Closed walks for free fermions on an open chain of eight sites

Each site has one fermion mode, and the number of particles is free. Enclose the lowest eigenvalue E₀ of
  (a) H = (−c₁†c₂ + c₂†c₃ − 2c₃†c₄ + c₄†c₅ − 2c₅†c₆ + c₆†c₇ − c₇†c₈ + h.c.) + 2c₂†c₂ + c₃†c₃ + c₆†c₆ + 2c₇†c₇
  (b) H = (−2c₁†c₂ − 2c₂†c₃ + c₃†c₄ − c₄†c₅ + c₅†c₆ − 2c₆†c₇ − 2c₇†c₈ + h.c.) + c₁†c₁ − c₂†c₂ + c₃†c₃ + c₄†c₄ + c₅†c₅ + c₆†c₆ − c₇†c₇ + c₈†c₈
  (c) H = (−c₁†c₂ − c₂†c₃ − c₃†c₄ − c₄†c₅ − c₅†c₆ − c₆†c₇ − c₇†c₈ + h.c.)

Bounds, including intermediate ones, are rounded outwards (lower ones down, upper ones up). Percentages come from the rounded numbers as printed.

(a) Let T be the one-particle matrix. Filling its negative levels gives E₀ = (tr T − S)/2, with S = tr |T|. S is bounded through the traces of powers of T, which are sums over closed walks. Here tr T = 6. Applied to each site's unit vector, T, T² and T³ give
  site 1 (and 8, in another order): (0, −1, 0, 0, 0, 0, 0, 0), (1, −2, −1, 0, 0, 0, 0, 0), (2, −6, −3, 2, 0, 0, 0, 0)
  site 2 (and 7): (−1, 2, 1, 0, 0, 0, 0, 0), (−2, 6, 3, −2, 0, 0, 0, 0), (−6, 17, 13, −6, −2, 0, 0, 0)
  site 3 (and 6): (0, 1, 1, −2, 0, 0, 0, 0), (−1, 3, 6, −2, −2, 0, 0, 0), (−3, 13, 13, −14, −2, 4, 0, 0)
  site 4 (and 5): (0, 0, −2, 0, 1, 0, 0, 0), (0, −2, −2, 5, 0, −2, 0, 0), (2, −6, −14, 4, 9, −2, −2, 0)
Their squared norms add up to tr T² = 2 + 2·6 + 2·6 + 2·5 = 36, tr T⁴ = 2·6 + 2·53 + 2·54 + 2·37 = 300 and tr T⁶ = 2·53 + 2·534 + 2·563 + 2·341 = 2982. By Hölder's inequality, √((tr T²)³/tr T⁴) ≤ S ≤ √(n tr T²) for n sites. That is √(36³/300) ≤ S ≤ √(8·36), or 12.4707 ≤ S ≤ 16.9706.

By the rows' sums of absolute values, every level has a size x between 0 and 4. Sum over the levels a polynomial that is nonnegative there, and whose only odd power is x:
  (x − 2)²(4 − x)(x + 8) = −x⁴ + 44x² − 144x + 128, so S ≤ (−300 + 44·36 + 128·8)/144 = 577/36 ≤ 16.0278
  (2x² − 9x + 8)²(4x² + 36x + 97) = 16x⁶ − 456x⁴ + 6033x² − 11664x + 6208, so S ≤ (16·2982 − 456·300 + 6033·36 + 6208·8)/11664 ≤ 15.2404
  x(2x − 5)²(4 − x)(36x² + 324x + 845) = −144x⁶ + 4504x⁴ − 56325x² + 84500x, so S ≥ (144·2982 − 4504·300 + 56325·36)/84500 ≥ 13.0876
Finally, E₀ = (6 − S)/2.

Hence −4.6202 ≤ E₀ ≤ −3.5438, a gap of 16% of the upper bound's depth below the spectrum's mean (at 3). Numerically (uncertified) E₀ ≈ −4.3012, so the upper bound has 70% of the slack.

(b) Here tr T = 4. Applied to each site's unit vector, T, T² and T³ give
  site 1 (and 8): (1, −2, 0, 0, 0, 0, 0, 0), (5, 0, 4, 0, 0, 0, 0, 0), (5, −18, 4, 4, 0, 0, 0, 0)
  site 2 (and 7): (−2, −1, −2, 0, 0, 0, 0, 0), (0, 9, 0, −2, 0, 0, 0, 0), (−18, −9, −20, −2, 2, 0, 0, 0)
  site 3 (and 6): (0, −2, 1, 1, 0, 0, 0, 0), (4, 0, 6, 2, −1, 0, 0, 0), (4, −20, 8, 9, −3, −1, 0, 0)
  site 4 (and 5): (0, 0, 1, 1, −1, 0, 0, 0), (0, −2, 2, 3, −2, −1, 0, 0), (4, −2, 9, 7, −6, −3, 2, 0)
So tr T² = 2·5 + 2·9 + 2·6 + 2·3 = 46, tr T⁴ = 2·41 + 2·85 + 2·57 + 2·22 = 410 and tr T⁶ = 2·381 + 2·813 + 2·571 + 2·199 = 3928. By Hölder's inequality, √(46³/410) ≤ S ≤ √(8·46), or 15.4079 ≤ S ≤ 19.1834.

Now x ≤ 5:
  (x − 2)²(5 − x)(x + 9) = −x⁴ + 57x² − 196x + 180, so S ≤ (−410 + 57·46 + 180·8)/196 = 913/49 ≤ 18.6327
  (x² − 4x + 3)²(x² + 8x + 19) = x⁶ − 23x⁴ + 235x² − 384x + 171, so S ≤ (3928 − 23·410 + 235·46 + 171·8)/384 = 1669/96 ≤ 17.3855
  x(x − 3)²(5 − x)(11x² + 121x + 384) = −11x⁶ + 518x⁴ − 9531x² + 17280x, so S ≥ (11·3928 − 518·410 + 9531·46)/17280 ≥ 15.5818
Finally, E₀ = (4 − S)/2.

Hence −6.6928 ≤ E₀ ≤ −5.7909, a gap of 12% of the upper bound's depth below the spectrum's mean (at 2). Numerically E₀ ≈ −6.4854, so the upper bound has 77% of the slack.

(c) Here tr T = 0. Applied to each site's unit vector, T, T² and T³ give
  site 1 (and 8): (0, −1, 0, 0, 0, 0, 0, 0), (1, 0, 1, 0, 0, 0, 0, 0), (0, −2, 0, −1, 0, 0, 0, 0)
  site 2 (and 7): (−1, 0, −1, 0, 0, 0, 0, 0), (0, 2, 0, 1, 0, 0, 0, 0), (−2, 0, −3, 0, −1, 0, 0, 0)
  site 3 (and 6): (0, −1, 0, −1, 0, 0, 0, 0), (1, 0, 2, 0, 1, 0, 0, 0), (0, −3, 0, −3, 0, −1, 0, 0)
  site 4 (and 5): (0, 0, −1, 0, −1, 0, 0, 0), (0, 1, 0, 2, 0, 1, 0, 0), (−1, 0, −3, 0, −3, 0, −1, 0)
So tr T² = 2 + 2·2 + 2·2 + 2·2 = 14, tr T⁴ = 2·2 + 2·5 + 2·6 + 2·6 = 38 and tr T⁶ = 2·5 + 2·14 + 2·19 + 2·20 = 116. By Hölder's inequality, √(14³/38) ≤ S ≤ √(8·14), or 8.4976 ≤ S ≤ 10.5831.

Now x ≤ 2:
  (x − 1)²(2 − x)(x + 4) = −x⁴ + 11x² − 18x + 8, so S ≤ (−38 + 11·14 + 8·8)/18 = 10
  (x² − 3x + 2)²(x² + 6x + 11) = x⁶ − 12x⁴ + 75x² − 108x + 44, so S ≤ (116 − 12·38 + 75·14 + 44·8)/108 = 59/6 ≤ 9.8334
  x(2x − 3)²(2 − x)(20x² + 100x + 147) = −80x⁶ + 752x⁴ − 3051x² + 2646x, so S ≥ (80·116 − 752·38 + 3051·14)/2646 = 1301/147 ≥ 8.8503
Finally, E₀ = −S/2.

Hence −4.9167 ≤ E₀ ≤ −4.4251, a gap of 11% of the upper bound's depth below the spectrum's mean (at 0). Numerically E₀ ≈ −4.7588, so the upper bound has 68% of the slack.